Delsarte–Yudin bounds for 9 particles on the sphere S⁵ with the soft-core repulsion 1/(1 + (r/1.2)⁶)

N = 9 classical particles lie on the unit sphere in ℝ⁶, and r is the chord between two. The energy E sums 1/(1 + (r/1.2)⁶) over all 36 pairs, and E₀ is its minimum. Particles may coincide.

Bounds are rounded outwards (lower ones down, upper ones up). Gaps and the slack on the trial come from the printed bounds.

Write 1/(1 + (r/1.2)⁶) as f(t), with t = x·y = 1 − r²/2. The zonal polynomials of S⁵ are P₁ = t, P₂ = (6t² − 1)/5, P₃ = (8t³ − 3t)/5, P₄ = (80t⁴ − 48t² + 3)/35, P₅ = (24t⁵ − 20t³ + 3t)/7, … By the addition theorem, each structure factor S_k = 1 + (2/9) Σ_pairs P_k(t) is a sum of squares. For h = Σ c_k P_k,
E = 40.5 c₀ − 4.5 h(1) + Σ_pairs (f − h) + 4.5 Σ_(k≥1) c_k S_k,
so E₀ ≥ 40.5 c₀ − 4.5 h(1) if h ≤ f and c₁, c₂, … ≥ 0. Numerically f = 0.361 + 0.618 P₁ + 0.347 P₂ − 0.0810 P₃ − 0.233 P₄ − 0.118 P₅ + 0.0266 P₆ + … The negative P₃ term rules out h = f.

Linear programs find h, and interval arithmetic proves h ≤ f. The dual optimum (uncertified) gives a particle w partners at each contact point t, and its first negative S_k shows the least degree worth trying next.
degree | t (w) with w ≥ 0.01 | f(t) | lower bound | next S_k ≤ −0.002 (k ≤ 14) | seconds
1 | −0.125 (8) | 0.208 | 7.477 | S₂ = −0.45 | 0.04
2 | −0.167 (7.7), 1 (0.29) | 0.19, 1 | 7.892 | – | 0.06

The best of 300 descents has, numerically, 2 kinds of site (5 + 4). Its pairs lie at t = −1 (×2), −1/4 (×10), 0 (×24), where f = 0.04458, 0.1604, 0.2718. Its S_k start 0, 0.10, 0.83, 1.9, 0.41, 1.2. Its verified energy gives 7.892 ≤ E₀ ≤ 8.217. Random positions average 12.997, so the correlation energy (the amount that the upper bound saves) is 4.780. Relative to the correlation energy, the gap is 15% at degree 1 and 6.8% at 2.

A short certificate is exactly
h = 0.305 + 0.48 P₁ + 0.21 P₂,
with h ≤ f proved on 10 subintervals. It has h(1) = 0.995 against f(1) = 1, so E₀ ≥ 7.875. Its slack on the trial is 0.342. From unrounded values, S₂ supplies 27.7% of that. The table shares out the rest, assigning the trial's pairs to the nearest local minimum of f − h.
t | P₁, P₂ | f | h | pairs | share of slack
−1 | −1, 1 | 0.045 | 0.035 | 2 | 5.6%
−0.167 | −0.167, −0.167 | 0.190 | 0.190 | 34 | 66.7%
1 | 1, 1 | 1.000 | 0.995 | 0 | 0%

The same h gives E₀ ≥ 0.1525N² − 0.4975N for every N.
N | lower | trial's sites × occupancy | upper
7 | 3.99000 | 7×1 | 3.99662
8 | 5.780 | 8×1 | 5.971
9 | 7.875 | 9×1 | 8.217
10 | 10.275 | 10×1 | 10.735
11 | 12.980 | 4×2 + 3×1 | 13.441